Bose–Hubbard model on the dimerized chain at fixed chemical potential: moment bootstrap

Each site of the infinite dimerized chain (odd and even bonds alternate) holds any number of bosons, n = b†b. A site has 1 odd bond and 1 even bond.
H = −Σ_odd (b_i†b_j + h.c.) − 2 Σ_even (b_i†b_j + h.c.) + 8 Σ n_i(n_i − 1) − 6 Σ n_i.
Bound e, the lowest energy per site over all particle numbers.

Bounds and proved ranges are rounded outwards (lower ends down, upper ends up). Gaps come from the rounded bounds.

For a first lower bound, dropping (b_i − b_j)†(b_i − b_j) ≥ 0 from every bond leaves 8n(n − 1) − 9n on each site. For n = 0, 1, 2, … this convex function starts 0, −9, −2, 21, so e ≥ −9.

Trial states give the upper bounds −6.0194 from a mean-field product with ⟨n⟩ = 0.99 and |⟨b⟩| = 0.37; −6.5387 from a product of clusters of 4 sites; −6.3276, −6.6052, −6.6053 and −6.6053 from matrix-product states of bond dimension 2, 4, 8 and 12.

The bootstrap works with the moments of a large periodic lattice's ground state, which stays a ground state when averaged over the space group, complex conjugation and the global phase. Let 1 be a neighbour of site 0 across an odd bond and 2 be a neighbour across an even bond, and average over the choices. Then
e = −6⟨n⟩ + 8⟨b†²b²⟩ − ⟨b₀†b₁⟩ − 2⟨b₀†b₂⟩.
Minimizing this under constraints that the ground state obeys gives a lower bound. For any operators O, the matrix ⟨O†O′⟩ is positive (positivity), and ⟨[H, O]⟩ = 0 (stationarity). As no O can lower the energy, the matrix G(O, O′) = ½⟨O†[H, O′] + O′†[H, O]⟩ is positive too (stability). For example,
G(b, b) = 6⟨n⟩ − 16⟨b†²b²⟩ + ⟨b₀†b₁⟩ + 2⟨b₀†b₂⟩
G(b†, b†) = −6 + 26⟨n⟩ + 16⟨b†²b²⟩ − ⟨b₀†b₁⟩ − 2⟨b₀†b₂⟩
G(n, n) = ⟨b₀†b₁⟩ + 2⟨b₀†b₂⟩
G(b², b²) = −4⟨b†²b²⟩ − 32⟨b†³b³⟩ + 2⟨b₀†²b₀b₁⟩ + 4⟨b₀†²b₀b₂⟩
G(b†b², b†b²) = −10⟨b†²b²⟩ − 42⟨b†³b³⟩ − 16⟨b†⁴b⁴⟩ + 2⟨b₀†²b₀b₁⟩ + 4⟨b₀†²b₀b₂⟩ + ⟨b₀†³b₀²b₁⟩ + 2⟨b₀†³b₀²b₂⟩
G(b†², b†²) = 8 + 208⟨n⟩ + 196⟨b†²b²⟩ + 32⟨b†³b³⟩ − 4⟨b₀†b₁⟩ − 8⟨b₀†b₂⟩ − 2⟨b₀†²b₀b₁⟩ − 4⟨b₀†²b₀b₂⟩
G(b, b†b²) = −10⟨b†²b²⟩ − 16⟨b†³b³⟩ + ⟨b₀†²b₀b₁⟩ + 2⟨b₀†²b₀b₂⟩

The first rung is positivity for the operators 1, b₀², b₀³, and b, b† and n on site 0 and its 2 neighbours. Later rungs add stationarity and stability, which grow with the moments in use, and these groups of operators with their adjoints (not counting any that the first rung has):
hops (16 operators): b_i†b_j, n_j on bonds with an end within two steps
far (24 operators): b within seven steps
two-step (6 operators): b_i†b_k for two-step paths that contain site 0
cubics (70 operators): b_i, n_i b_i, n_i b_j, b_i†b_j² on the hops' bonds
pairs (25 operators): b_i², b_i b_j there
quartics (37 operators): b_i†²b_i², b_i†²b_i b_j, n_i n_j there
integers: ⟨O†(n₀ − m)(n₀ − m − 1)O′⟩ is positive, for m = 0…3 and O of degree 2 or less
Each dual certificate is checked in interval arithmetic. Its residual is controlled by a priori bounds ⟨b†ᵏbᵏ⟩ ≤ 1.6, 0.88, 0.28, 0.15, … for k = 1, 2, …, which follow from G(bᵏ, bᵏ) ≥ 0.

Each row keeps the earlier constraints. Where there was a choice, the first column shows the gap that each candidate would leave, and the best was taken. Gaps to −6.6053 are relative to the size of the best trial state's hopping energy, which is 1.17.
gap if added | added | moments | largest matrix | e ≥ | gap | seconds (other candidates excluded)
– | first rung | 9 | 4 | −9.0313 | 207% | 0.02
– | stationarity and stability | 15 | 4 | −9.0313 | 207% | 0.02
hops 15%, far 207%, two-step 154%, cubics 19%, pairs 207%, quartics 202%, integers 205% | hops | 136 | 20 | −6.7813 | 15% | 0.05
far 15%, two-step 13%, cubics 8.2%, pairs 12%, quartics 9.0%, integers 15% | cubics | 305 | 38 | −6.7011 | 8.2% | 0.2
far 8.0%, two-step 5.3%, pairs 5.4%, quartics 2.4%, integers 2.4% | quartics | 1263 | 57 | −6.6330 | 2.4% | 3
far 2.3%, two-step 1.2%, pairs 1.8%, integers 1.7% | two-step | 1360 | 63 | −6.6197 | 1.2% | 5
far 1.1%, pairs 0.92%, integers 0.74% | integers | 1485 | 63 | −6.6140 | 0.74% | 7
far 0.63%, pairs 0.70% | far | 1689 | 63 | −6.6127 | 0.63% | 9
– | pairs | 1823 | 63 | −6.6121 | 0.58% | 8
The last rung has 200 stationarity equations. Its gap is 9.3% without stability, 2.2% without hops, 1.6% without cubics, 1.5% without quartics, 1.4% without two-step, 0.81% without integers, 0.70% without far, 0.68% without stationarity and 0.63% without pairs.

Some optimal moments of the first and last rungs follow. They are uncertified, and quantities at an optimum use their unrounded values. Extremizing a moment on the last rung, with the energy held below the best trial state's, proves a range for it. A dash marks a first-rung moment that isn't in e, or a range that wasn't calculated.
moment | first rung | last rung | proved range
⟨n⟩ | 1.0625 | 0.9996 | 0.9960 to 1.0030
⟨b†²b²⟩ | 0.066 | 0.074 | 0.069 to 0.080
⟨b₀†b₁⟩ | 1.062 | 0.281 | 0.253 to 0.297
⟨b₀†b₂⟩ | 1.062 | 0.464 | –
⟨n₀n₁⟩ | – | 0.983 | –
⟨b†³b³⟩ | – | 0.001 | –
At the last optimum, G(b, b†b²)² ≤ G(b, b) G(b†b², b†b²) reads 0.135² ≤ 6.02 × 0.480. The bounds leave open whether the density is exactly 1. Maximizing e under the same constraints, with no trial state, gives e ≤ −6.1745. In all, −6.6121 ≤ e ≤ −6.6053. Fitted to the last rung's moments, the operator A ≈ b₀ + 6.77n₀b₀ − 0.57 Σ_odd b_j − 1.83 Σ_even b_j − 0.26n₀ Σ_odd b_j + 0.054n₀ Σ_even b_j − 0.52 Σ_odd n_j b_j − 1.51 Σ_even n_j b_j has ⟨A†A⟩ = 0.030 before rounding, against 1.0 for its first term alone, so its square is a nearly tight constraint.

With stationarity, stability, hops, cubics and quartics added, at other chemical potentials:
coefficient of Σ n | e ≥ | trial state's e | ⟨n⟩
2 | −0.234 | −0.206 | 0.23 to 0.45
−2 | −2.73 | −2.62 | 0.72 to 1.01
−10 | −10.700 | −10.605 | 0.99 to 1.22
−14 | −15.83 | −15.58 | 1.26 to 1.68